Glauber dynamics of the three-state Potts model on the kagome lattice

Every site of the kagome lattice (each site has 4 neighbours) has a colour a, b or c. A configuration's weight has a factor 5/3 per bond with equal colours. At rate 1 each site is redrawn given the rest. Bound the generator's least nonzero decay rate Δ, for all large periodic systems whose sides are multiples of 6 cells.

All bounds and ranges are rounded outwards (lower limits down, upper ones up). The percentage width comes from the printed bounds.

Dobrushin's bound. A one-site difference between two coupled copies heals at rate 1. It spreads to a neighbour no faster than its influence, the total variation by which it changes that neighbour's law. So Δ ≥ 1 − Σ influence. Throughout, outside neighbours are treated as independent, even if shared or adjacent, which only adds cases. A site's law, as one neighbour (the partner) changes, with one row for each value of its odds, up to symmetry:
other neighbours | odds a:b:c without the partner | odds if the partner is a, b, c | influence (decimals rounded up)
abc | 1:1:1 | 5:3:3, 3:5:3, 3:3:5 | 2/11
aab | 25:15:9 | 125:45:27, 25:25:9, 5:3:3 | 0.2108
aaa | 125:27:27 | 625:81:81, 125:45:27, 125:27:45 | 0.1597
With the largest influences rounded up, 1 − (4·0.2108) gives Δ ≥ 0.1568.

Pairs. Minus the generator is a sum H of projectors hₓ = 1 − (conditional average over site x), which commute unless adjacent, so H² ≥ H + Σ{h,h′} over bonds. Also {h,h′} ≥ −c(h + h′), with c the two sites' maximal correlation given the rest. The largest distinct values:
their odds without each other | joint weights | c²
25:15:9, 25:15:9 | [[625,225,135], [225,225,81], [135,81,81]] | 0.0421
25:15:9, 25:9:15 | [[3125,675,1125], [1125,675,675], [675,243,675]] | 0.0374
25:15:9, 15:25:9 | [[125,125,45], [45,125,27], [27,45,27]] | 0.0410
25:15:9, 1:1:1 | [[125,75,75], [45,75,45], [27,27,45]] | 0.0373
25:15:9, 15:9:25 | [[625,225,625], [225,225,375], [135,81,375]] | 0.0330
1:1:1, 1:1:1 | [[5,3,3], [3,5,3], [3,3,5]] | 4/121
So c ≤ 0.2052. Then 1 − (4·0.2052) gives Δ ≥ 0.1792.

The coefficient of h may depend on the other sites, which h leaves alone. An exact check shows {h,h′} + ah + a′h′ ≥ 0 with these a, listed by the site's odds without its partner, for partner a, b, c:
125:27:27 → 0.2, 0.15, 0.15; 25:15:9 → 0.22, 0.2, 0.21; 27:125:27 → 0.15, 0.2, 0.15; 27:27:125 → 0.15, 0.15, 0.2; 25:9:15 → 0.22, 0.21, 0.2; 15:25:9 → 0.2, 0.22, 0.21; 1:1:1 → 0.19, 0.19, 0.19; 15:9:25 → 0.2, 0.21, 0.22; 9:25:15 → 0.21, 0.22, 0.2; 9:15:25 → 0.21, 0.2, 0.22
Over its bonds, a site's a add up, for example, to 0.15 + 3·0.22 = 0.81 amid aaab; 2·0.2 + 2·0.2 = 0.8 amid aabb; 0.21 + 0.21 + 2·0.19 = 0.8 amid aabc; 2·0.2 + 2·0.2 = 0.8 amid aacc; 0.21 + 2·0.19 + 0.21 = 0.8 amid abbc; 2·0.19 + 0.21 + 0.21 = 0.8 amid abcc; 2·0.2 + 2·0.2 = 0.8 amid bbcc; 0.15 + 3·0.22 = 0.81 amid bccc. The largest possible sum is 0.81, so Δ ≥ 0.19.

Clusters. A semidefinite program shares the products in H² among the bonds and the connected sets of k sites, so that each set's Σb{h,h′} + Σah is ≥ 0 for every boundary. Then Δ ≥ 1 − Σa, summed over the sets that contain a site.
k | shapes | boundary cases | Δ ≥ (each a constant) | Δ ≥ (each a depends on the neighbours) | unknowns in the latter | seconds
2 | 1 | 55 | 0.1793 | 0.218 | 30 | 0.1
3 | 2 | 441 | 0.198 | 0.252 | 135 | 9
Without the positive products of non-neighbours, k = 3 gives 0.251.

Upper bound. Δ ≤ ⟨H²⟩/⟨H⟩ for any test function. Take Σεₓuₓ, with u = 1, 0, 0 on a, b, c and ε of one sign. With dₓ = hₓuₓ, the ratio is 1 + 2Σ_bonds Re(ε*ε′)⟨dd′⟩/Σ_sites |ε|²⟨d²⟩. Each average lies between its extremes over all boundary conditions of a surrounding patch:
patch | ⟨d²⟩ | ⟨dd′⟩ | Δ ≤
7 sites (0.02 s) | 0.16 to 0.212 | −0.0374 to −0.0242 | 0.544
10 sites (0.04 s) | 0.168 to 0.21 | −0.0371 to −0.026 | 0.505
12 sites (0.1 s) | 0.173 to 0.207 | −0.0366 to −0.0267 | 0.485
Per cell, the last is 1 + (−12·0.0267)/(3·0.207). So 0.252 ≤ Δ ≤ 0.485, a width of 48% of the upper bound.